Seven quantum particles joined as a network of 10 bonds: bounds from springs

Seven distinguishable particles of mass 1 move in the two-dimensional continuum at zero total momentum. They are bonded along 12, 13, 16, 23, 24, 25, 26, 27, 45, 56, and H = Σpᵢ²/2mᵢ + Σ_bonds v(r), with ħ = 1. Bound the ground-state energy E for v = ln r and v = r⁶.

Bounds are rounded outwards (lower ones down, upper ones up), and the constants in their formulas in the safe direction. Percentages come from the printed numbers.

If the kinetic energy is at least Σap², with each p conjugate to its bond, then E is at least the sum of the lowest levels e(a) of ap² + v. The naive split divides each particle's 1/2m equally among its bonds. Any springs kr²/2 on the bonds give a split that wastes nothing: if their ground state has ⟨r²⟩ = D on a bond, then a = kD²/2 and p = Σₗ⟨rₗ·r⟩pₗ/⟨r²⟩ (optimized Hall–Post). In the tables D, a and e are rounded down in turn, and sums count each bond of a row. For k = 1 the normal modes' z = ω² solve (z − 1)(z − 7)(z² − 5z + 5)(z² − 7z + 11) = 0, and are 1, 1.38, 2.38, 3.62, 4.62, 7, so Σω = ΣD ≈ 10.42.
bonds | naive a | D | a
12, 25 | 1/6 + 1/12 = 1/4 | 0.92863 | 0.43117
13, 45 | 1/6 + 1/4 = 5/12 | 1.09952 | 0.60447
16, 56 | 1/6 + 1/6 = 1/3 | 1.04065 | 0.54147
23, 24 | 1/12 + 1/4 = 1/3 | 1.04212 | 0.54300
26 | 1/12 + 1/6 = 1/4 | 0.91960 | 0.42283
27 | 1/12 + 1/2 = 7/12 | 1.27429 | 0.81190

For v = ln r, scaling gives e(a) ≥ 0.526508 + (ln a)/2. The best springs obey k ∝ 1/D, solved by iteration (0.06 s) and rounded.
bond | naive e | e at k = 1 | tuned k | D | a | e
12 (×2) | −0.1667 | 0.1058 | 0.98 | 0.9731 | 0.4639 | 0.1424
13 (×2) | 0.0887 | 0.2748 | 0.79 | 1.2091 | 0.5774 | 0.2518
16 (×2) | −0.0228 | 0.2197 | 0.87 | 1.0982 | 0.5246 | 0.2039
23 (×2) | −0.0228 | 0.2211 | 0.84 | 1.1354 | 0.5414 | 0.2197
26 | −0.1667 | 0.0961 | 1 | 0.9526 | 0.4537 | 0.1313
27 | 0.2570 | 0.4223 | 0.58 | 1.6414 | 0.7813 | 0.4031
Summing over bonds gives E ≥ −0.1569 (naive), 2.1612 (k = 1) and 2.1700 (tuned k). Parabolas α + 1.1 kr²/2 that touch v lie above it, so envelope theory gives Σα + Σω ≤ −4.6346 + 9.5411 × √1.1, and E ≤ 5.3722. A Gaussian with variances sD has ⟨H⟩ ≤ 2.3853/s + 5 ln s + 1.1867, so E ≤ 2.4862 at s = 0.477. Write it as exp(−ρ²/4s). Any function of this hyperradius ρ sees at most −0.79510∇² + 10 ln ρ − 10.809 in 12 dimensions, the operator that reproduces those terms, so E ≤ 2.4188.
Thus 2.1700 ≤ E ≤ 2.4188. Relative to ⟨T⟩ = 5, the three splits fall short by 52%, 5.2% and 5.0%, and the envelope misses by 59%. Tuning the springs closes 3% of the gap left at k = 1.

For v = r⁶, scaling gives e(a) ≥ 2.60938 a^(3/4). The best springs obey k ∝ D², solved by iteration (0.05 s) and rounded.
bond | naive e | e at k = 1 | tuned k | D | a | e
12 (×2) | 0.922 | 1.3884 | 0.69 | 1.06744 | 0.39310 | 1.2954
13 (×2) | 1.353 | 1.7888 | 0.87 | 1.20470 | 0.63131 | 1.8480
16 (×2) | 1.144 | 1.6470 | 0.83 | 1.17047 | 0.56855 | 1.7084
23 (×2) | 1.144 | 1.6505 | 0.81 | 1.15939 | 0.54439 | 1.6537
26 | 0.922 | 1.3682 | 0.68 | 1.06508 | 0.38569 | 1.2770
27 | 1.741 | 2.2318 | 1 | 1.29004 | 0.83210 | 2.2733
Summing over bonds gives E ≥ 11.789 (naive), 16.5494 (k = 1) and 16.5613 (tuned k). Parabolas α + 3.16 kr²/2 that touch v lie below it, so envelope theory gives Σα + Σω ≥ −5.581 + 9.404 × √3.16, and E ≥ 11.135. A Gaussian with variances sD has ⟨H⟩ ≤ 2.3512/s + 749.22 s³, so E ≤ 17.432 at s = 0.18. Functions of its hyperradius see at most −0.78374∇² + 0.27873 ρ⁶ in 12 dimensions, so E ≤ 17.138.
Thus 16.5613 ≤ E ≤ 17.138. Relative to the best upper bound, the three splits fall short by 31%, 3.4% and 3.4%, and the envelope misses by 35%. Tuning the springs closes 2% of the gap left at k = 1.